Ground-state phase diagram of the Ising model on the hexagonal lattice of chains

The infinite hexagonal lattice of chains consists of the integer points (x, y, z), with metric R² = 3x² + 3xy + 3y² + 2z². Each site has a spin σ = ±1, and H = Σ J σᵢσⱼ − Σ h σᵢ, counting each pair once, with couplings labelled by symmetry class.

class | R² | example | pairs per site
1 | 2 | (0,0,0) to (0,0,1) | 1
2 | 3 | (0,0,0) to (1,0,0) | 3
3 | 5 | (0,0,0) to (1,0,1) | 6

Bound the ground-state energy per site, E₀, for all real J₁, J₂, J₃ and h.

With spatial averages M = ⟨σ⟩ and C = ⟨σᵢσⱼ⟩, the energy per site is E = −hM + J₁C₁ + 3J₂C₂ + 6J₃C₃. An inequality that holds in every state of a small cluster can be averaged over all the cluster's symmetry images. That makes it a linear constraint on these moments in any configuration, periodic or not. Below, a, b, c, … are the values on a cluster's sites, in order, and brackets give the classes of their pairs. A star marks the image under reversal of all spins.

On the pair a (0,0,0), b (1,0,1) [in class 3], L₁ = ⟨(1−a)(1−b)⟩ = 1 − 2M + C₃ ≥ 0.
On (0,0,0), (1,0,0) [in class 2], L₂ = ⟨(1−a)(1−b)⟩ = 1 − 2M + C₂ ≥ 0.
On (0,0,0), (0,0,1) [in class 1], L₃ = ⟨(1−a)(1−b)⟩ = 1 − 2M + C₁ ≥ 0.
On the right triangle a (0,0,0), b (1,0,0), c (0,0,1) [ac in class 1; ab in 2; bc in 3], ⟨(b+c−a)²⟩ = 3 − 2C₁ − 2C₂ + 2C₃ ≥ 1, as the sum is odd, so L₄ = 1 − C₁ − C₂ + C₃ ≥ 0.
On (0,0,0), (0,1,0), (1,0,1) [ab in 2; ac, bc in 3], (a+b−c)² ≥ 1 gives L₅ = 1 + C₂ − 2C₃ ≥ 0.
On the sites of L₅, (a+b+c)² ≥ 1 gives L₆ = 1 + C₂ + 2C₃ ≥ 0.
On (0,0,0), (1,0,0), (0,1,0) [all pairs in class 2], (a+b+c)² ≥ 1 gives L₇ = 1 + 3C₂ ≥ 0.
On the sites of L₄, (a−b+c)² ≥ 1 gives L₈ = 1 + C₁ − C₂ − C₃ ≥ 0.
On a (0,0,0), b (1,0,0), c (0,1,0), d (0,0,1), e (1,0,1) [ad, be in 1; ab, ac, bc, de in 2; ae, bd, cd, ce in 3], ⟨(a+b+c−d−e)²⟩ = 5 − 4C₁ + 8C₂ − 8C₃ ≥ 1, so L₉ = 1 − C₁ + 2C₂ − 2C₃ ≥ 0.
On a (0,0,0), b (1,0,0), c (0,1,0), d (0,0,1), e (1,0,1), f (0,1,1) [ad, be, cf in 1; ab, ac, bc, de, df, ef in 2; ae, af, bd, bf, cd, ce in 3], ⟨(a+b+c+d+e+f−1)²⟩ = 7 − 12M + 6C₁ + 12C₂ + 12C₃ ≥ 1, so L₁₀ = 1 − 2M + C₁ + 2C₂ + 2C₃ ≥ 0.
On the sites of L₁₀, ⟨(a+b+c+d+e+f−3)²⟩ = 15 − 36M + 6C₁ + 12C₂ + 12C₃ ≥ 1, so L₁₁ = 7 − 18M + 3C₁ + 6C₂ + 6C₃ ≥ 0.

These and their starred images enclose a polytope with 13 vertices, listed here up to reversal. As E is linear, its least value at a vertex bounds E₀ from below.

vertex | k with Lₖ = 0 | M | C₁ | C₂ | C₃ | E
I | 1, 2, 3, 4, 5, 8, 9 | 1 | 1 | 1 | 1 | J₁ + 3J₂ + 6J₃ − h
II | 1, 1*, 3, 3*, 4, 6, 8, 10, 10* | 0 | −1 | 1 | −1 | 3J₂ − J₁ − 6J₃
III | 3, 3*, 5, 7, 8, 10, 10* | 0 | −1 | −1/3 | 1/3 | 2J₃ − J₁ − J₂
IV | 1, 2, 4, 6, 7, 9, 10, 11 | 1/3 | 1 | −1/3 | −1/3 | (3J₁ − 3J₂ − 6J₃ − h)/3
V | 2, 3, 5, 7, 9, 10, 11 | 1/3 | −1/3 | −1/3 | 1/3 | (6J₃ − J₁ − 3J₂ − h)/3
VI | 1, 2, 3, 11 | 2/3 | 1/3 | 1/3 | 1/3 | (J₁ + 3J₂ + 6J₃ − 2h)/3
VII | 1, 3, 10, 11 | 1/3 | −1/3 | 1/3 | −1/3 | (3J₂ − J₁ − 6J₃ − h)/3
VIII | 6, 7, 10, 10* | 0 | 1/3 | −1/3 | −1/3 | (J₁ − 3J₂ − 6J₃)/3

Periodic structures realize these:
I: σ = +1 everywhere.
II: σ = −1 only where z ≡ 0 mod 2 (2-site cell).
III: σ = −1 only where y + z ≡ 0 mod 2 (2-site cell).
IV: σ = −1 only where x − y ≡ 0 mod 3 (3-site cell).
V: σ = −1 only where x − y − z ≡ 0 mod 3 (3-site cell).
VI: σ = −1 only where 2x − 2y + 3z ≡ 0 mod 6 (6-site cell).
VII: σ = −1 only where 2x − 2y + 3z ≡ 0, 2 mod 6 (6-site cell).
VIII: σ = −1 only where 2x − 2y + 3z ≡ 0, 1, 3 mod 6 (6-site cell).

As all 13 are realized, the bound is always exact. A realized vertex is a ground state wherever no adjacent vertex (in brackets) is lower, for example:
VI: 2J₁ + 6J₂ + 12J₃ ≥ h (I), 2J₁ + h ≥ 6J₂ + 12J₃ (IV), h ≥ 2J₁ + 6J₂ (V), h ≥ 2J₁ + 12J₃ (VII).
VII: 6J₂ + h ≥ 2J₁ + 12J₃ (II), 2J₁ ≥ 3J₂ (IV), 2J₃ ≥ J₂ (V), 2J₁ + 12J₃ ≥ h (VI).
VIII: 3J₂ ≥ J₁ + 3J₃ (II), 3J₃ ≥ J₁ (III), 2J₁ ≥ h (IV), 2J₁ + h ≥ 0 (IV*).

The last table starts from the box in which each moment has its own range, and admits the Lₖ by cluster size. It counts the region's vertices and those that a structure realizes. The searches whose results were kept took 0.03 s, with candidate clusters and inequalities already listed.

inequalities | vertices | realized | relative volume
none | 16 | 2 | 15.2
up to 2 sites | 9 | 3 | 3.80
up to 3 sites | 13 | 8 | 1.31
up to 5 sites | 11 | 8 | 1.13
up to 6 sites | 13 | 13 | 1.00